Casimir bounds for Mn₉Cr₃ as a triangulated polyhedron with 12 vertices

Sites 1, 8, 12 are Cr³⁺ (s = 3/2); sites 2…7, 9, 10, 11 are Mn²⁺ (s = 5/2). H = Σ J Sᵢ·Sⱼ over 30 bonds (model values, cm⁻¹):
J = 6 on the path 2–3–…–7, 2–5, 2–6, 2–7, 3–7, 3–9, 4–9, 4–10, 5–10, 6–11, 7–11, 9–10, 9–11, 10–11
J = 4 on 1–2, 1–3, 1–4, 1–5, 3–8, 5–12, 6–12, 7–8, 8–9, 8–11, 10–12, 11–12
Bound E₀, the lowest of its 6.4×10⁸ energies, by splitting H into solvable pieces.

Bounds are rounded outwards (lower ones down, upper ones up). Gaps, the slack and its shares come from the printed numbers.

If H is a sum of pieces, E₀ is at least the sum of their lowest eigenvalues. S(A) sums the spins on the sites A, so S(A)² = Σ s(s+1) + 2Σ Sᵢ·Sⱼ. Two such spins of sizes a and b, coupled to c (written a ⊗ b → c), have S(A)·S(B) = [c(c+1) − a(a+1) − b(b+1)]/2. Images are under the 12 symmetries generated by (3 5)(6 7)(8 12)(9 10), (2 4)(6 10)(7 9) and (1 8)(2 7)(4 9)(5 11).

Minimizing each bond, E₀ ≥ −12×4×(3/2)×(5/2 + 1) − 18×6×(5/2)×(5/2 + 1) = −1197. That would need S₃·S(1,2,4,7,8,9) = −2×5.25 − 4×8.75 = −45.5, below its minimum −35.

A star is a site with some of its neighbours. A linear program shares the couplings among stars:
  3 S₃·S(1,2,4,7,8,9) ≥ −3×(5/2)×(13 + 1) = −105; likewise S₅·S(1,2,4,6,10,12) and S₁₁·S(6…10,12)
  3 S₂·S(1,3,5,6,7) ≥ −3×(5/2)×(23/2 + 1) = −93.75 [6 images]
  S₁·S(2,3,4,5) ≥ −(3/2)×(10 + 1) = −16.5; likewise S₈·S(3,7,9,11) and S₁₂·S(5,6,10,11)
Pairs in several pieces get their full J: 3 + 1 = 4 on 1–2, 1–3; 2×3 = 6 on 2–3, 2–6 (and pairs equivalent by symmetry). So E₀ ≥ −3×105 − 6×93.75 − 3×16.5 = −927. No weights do better: ⟨Sᵢ·Sⱼ⟩ = −4.5 on 1–2; −3.75 on 1–3; −6.875 on 2–3; −6.5 on 2–6 (and images) obeys all such inequalities at this energy. But it makes S(2,3,7)² = 26.25 + 2×(−2×6.875 − 6.5) = −14.25, below its minimum 0.75.

Adding triangles:
  S(1,2,3)² ≥ (1/2)×(3/2) = 0.75 [12 images]
  2 S(2,3,7)² ≥ 2×(1/2)×(3/2) = 1.5; likewise S(2,5,6)², S(3,4,9)², S(4,5,10)², S(6,7,11)² and S(9,10,11)²
  S(2,6,7)² ≥ (1/2)×(3/2) = 0.75; likewise S(4,9,10)²
Pairs in several pieces get their full J: 2×2 = 4 on 1–2, 1–3; 4 + 2 = 6 on 2–3, 2–6 (and pairs equivalent by symmetry). Subtract the squares' s(s+1) terms, 12×3.75 + 66×8.75 = 622.5. So E₀ ≥ 12×0.75 + 6×1.5 + 2×0.75 − 622.5 = −603. Bicliques such as S(2,4)·S(1,3,5) gain nothing.

S(A)², S(B)² and S(A)·S(B) commute, so mixed pieces are solvable too, bonded or not:
  (49/20) S₃·S(1,2,4,7,8,9) + (7/20) S(1,2,4,7,8,9)² is least at 5/2 ⊗ 8 → 11/2: (49/20)×(−45/2) + (7/20)×72 = −1197/40 [3 images]
  −(3/20) S₁·S(3,6,7,8,9) + (1/40) S(3,6,7,8,9)² is least at 3/2 ⊗ 9/2 → 6: −(3/20)×(27/4) + (1/40)×(99/4) = −63/160 [12 images]
  −(1/10) S₁·S(3,6,7,9,10) + (1/40) S(3,6,7,9,10)² is least at 3/2 ⊗ 5/2 → 4: −(1/10)×(15/4) + (1/40)×(35/4) = −5/32 [6 images]
  (19/10) S₂·S(1,3,5,6,7) + (7/20) S(1,3,5,6,7)² is least at 5/2 ⊗ 13/2 → 4: (19/10)×(−75/4) + (7/20)×(195/4) = −297/16 [6 images]
  −(3/20) S(2,6)·S(3,4,8,9) + (1/40) S(2,6)² + (1/8) S(3,4,8,9)² is least at 5 ⊗ 3 → 8: −(3/20)×15 + (1/40)×30 + (1/8)×12 = 0 [12 images]
  −(13/20) S(1,3)·S(5,6,10) + (3/10) S(1,3)² + (9/40) S(5,6,10)² is least at 4 ⊗ 11/2 → 19/2: −(13/20)×22 + (3/10)×20 + (9/40)×(143/4) = −41/160 [6 images]
  −(1/10) S₁·S₆ ≥ −(1/10)×(3/2)×(5/2) = −3/8 [12 images]
  −(1/10) S₁·S₈ ≥ −(1/10)×(3/2)×(3/2) = −9/40; likewise S₁·S₁₂ and S₈·S₁₂
  −(21/10) S₂·S₄ ≥ −(21/10)×(5/2)×(5/2) = −105/8; likewise S₆·S₁₀ and S₇·S₉
  −(1/10) S₃·S₅ ≥ −(1/10)×(5/2)×(5/2) = −5/8; likewise S₃·S₁₁ and S₅·S₁₁
Pairs in several pieces get their full J: 19/10 + 2×7/10 + 2×1/4 + 4×1/20 = 4 on 1–2; 49/20 + 2×7/10 + 3/5 + 2×1/4 + 2×1/20 − 1/10 − 2×3/20 − 13/20 = 4 on 1–3; 2×7/10 + 1/4 + 1/20 − 3×1/10 − 5×3/20 − 13/20 = 0 on 1–6; 7/10 − 1/10 − 4×3/20 = 0 on 1–8; 49/20 + 19/10 + 7/10 + 9/20 + 2×1/4 + 3×1/20 − 3/20 = 6 on 2–3; 2×7/10 + 2×9/20 + 8×1/20 − 4×3/20 − 21/10 = 0 on 2–4; 2×19/10 + 2×7/10 + 2×1/4 + 6×1/20 = 6 on 2–6; 7/10 + 4×1/20 − 6×3/20 = 0 on 2–9; 2×7/10 + 4×1/20 − 2×3/20 − 2×13/20 = 0 on 2–11; 2×7/10 − 1/10 − 2×13/20 = 0 on 3–5 (and pairs equivalent by symmetry). Subtract the squares' s(s+1) terms, (51/2)×(35/4) + (39/5)×(15/4) = 2019/8. So E₀ ≥ −3×1197/40 − 12×63/160 − 6×5/32 − 6×297/16 − 6×41/160 − 12×3/8 − 3×9/40 − 3×105/8 − 3×5/8 − 2019/8 = −10143/20.

Any state's mean energy bounds E₀ from above. A collinear state with 2, 4, 6, 8, 10 down frustrates 1–3, 1–5, 2–6, 3–7, 3–9, 4–10, 5–12, 7–11, 9–11, 11–12 and gives −12×37.5 − 8×15 + 4×15 + 6×37.5 = −285. In a coupled state Sᵢ acts as gᵢS(A) (projection theorem), with g = 1 at first. Joining A to B adds the energy K times the product S(A)·S(B), where K = Σ J gᵢgⱼ over the bonds between them:
  Align S(2,4,11) to 15/2: g = 1/3.
  Align S(3,6,10) to 15/2: g = 1/3.
  Align S(5,7,9) to 15/2: g = 1/3.
  S₁ with S(2,4,11), 3/2 ⊗ 15/2 → 6: product (42 − 3.75 − 63.75)/2 = −12.75, K = 2×4×(1/3) = 8/3, energy −34; g scales by (3.75 − 12.75)/42 = −3/14 and 17/14.
  S(5,7,9) with S₈, 15/2 ⊗ 3/2 → 6: product (42 − 63.75 − 3.75)/2 = −12.75, K = 2×4×(1/3) = 8/3, energy −34; g scales by (63.75 − 12.75)/42 = 17/14 and −3/14.
  S(1,2,4,11) with S(5,7,8,9), 6 ⊗ 6 → 6: product (42 − 42 − 42)/2 = −21, K = 2×4×(−3/14)×(17/42) + 6×6×(17/42)×(17/42) = 255/49, energy −765/7; g scales by 1/2 and 1/2.
  S(1,2,4,5,7,8,9,11) with S₁₂, 6 ⊗ 3/2 → 15/2: product (63.75 − 42 − 3.75)/2 = 9, K = 2×4×(17/84) = 34/21, energy 102/7; g scales by (42 + 9)/63.75 = 4/5 and 1/5.
  S(1,2,4,5,7,8,9,11,12) with S(3,6,10), 15/2 ⊗ 15/2 → 0: product (0 − 63.75 − 63.75)/2 = −63.75, K = 2×4×(−3/35)×(1/3) + 12×6×(17/105)×(1/3) + 2×4×(1/5)×(1/3) = 88/21, energy −1870/7.
So E₀ ≤ −2×34 − 765/7 + 102/7 − 1870/7 = −3009/7, with S = 0.

method | certified E₀ | relative gap to −452.49
30 bonds | ≥ −1197.00 | 165%
+ 360 stars | ≥ −927.00 | 105%
+ 20 triangles | ≥ −603.00 | 33%
+ 39 bicliques | ≥ −603.00 | 33%
66 pieces as above | ≥ −507.15 | 12%
best mixed pieces found on pairs, ≤ 6 connected sites, stars or bicliques (0.2 s) | ≥ −495.64 | 9.5%
SDP, ⟨O†O⟩ ≥ 0 for O linear in the spins (11 moments, <0.1 s) | ≥ −561.21 | 24%
SDP, O quadratic (245 moments, 0.2 s) | ≥ −468.39 | 3.5%
collinear | ≤ −285.00 | 37%
coupled | ≤ −429.85 | 5.0%
matrix-product state (80 multiplets kept, S = 0, 5 s) | ≤ −452.49 | 0

Uncertified ⟨Sᵢ·Sⱼ⟩, averaged over images, in the matrix-product state (coupled state in brackets): −3.65 (−4.25) on 1–2, 0.52 (1.82) on 1–3, −3.73 (−3.44) on 2–3, −3.03 (−3.44) on 2–6. The last split's slack, −452.49 + 507.15 = 54.66, divides among its pieces by how far their means in that state (from unrounded correlations) exceed their minima:
piece | mean | minimum | share with images
2.45 S₃·S(1,2,4,7,8,9) + 0.35 S(1,2,4,7,8,9)² | −23.84 | −29.925 | 33%
−0.65 S(1,3)·S(5,6,10) + 0.3 S(1,3)² + 0.225 S(5,6,10)² | 1.38 | −41/160 | 18%
−0.15 S(2,6)·S(3,4,8,9) + 0.025 S(2,6)² + 0.125 S(3,4,8,9)² | 0.78 | 0 | 17%
1.9 S₂·S(1,3,5,6,7) + 0.35 S(1,3,5,6,7)² | −17.5 | −18.5625 | 12%
−0.1 S₁·S(3,6,7,9,10) + 0.025 S(3,6,7,9,10)² | 0.30 | −5/32 | 5%
−0.1 S₁·S₆ | −0.19 | −0.375 | 4%
−2.1 S₂·S₄ | −12.49 | −13.125 | 3%
−0.1 S₃·S₅ | −0.08 | −0.625 | 3%
−0.15 S₁·S(3,6,7,8,9) + 0.025 S(3,6,7,8,9)² | −0.27 | −63/160 | 3%
−0.1 S₁·S₈ | 0.08 | −0.225 | 2%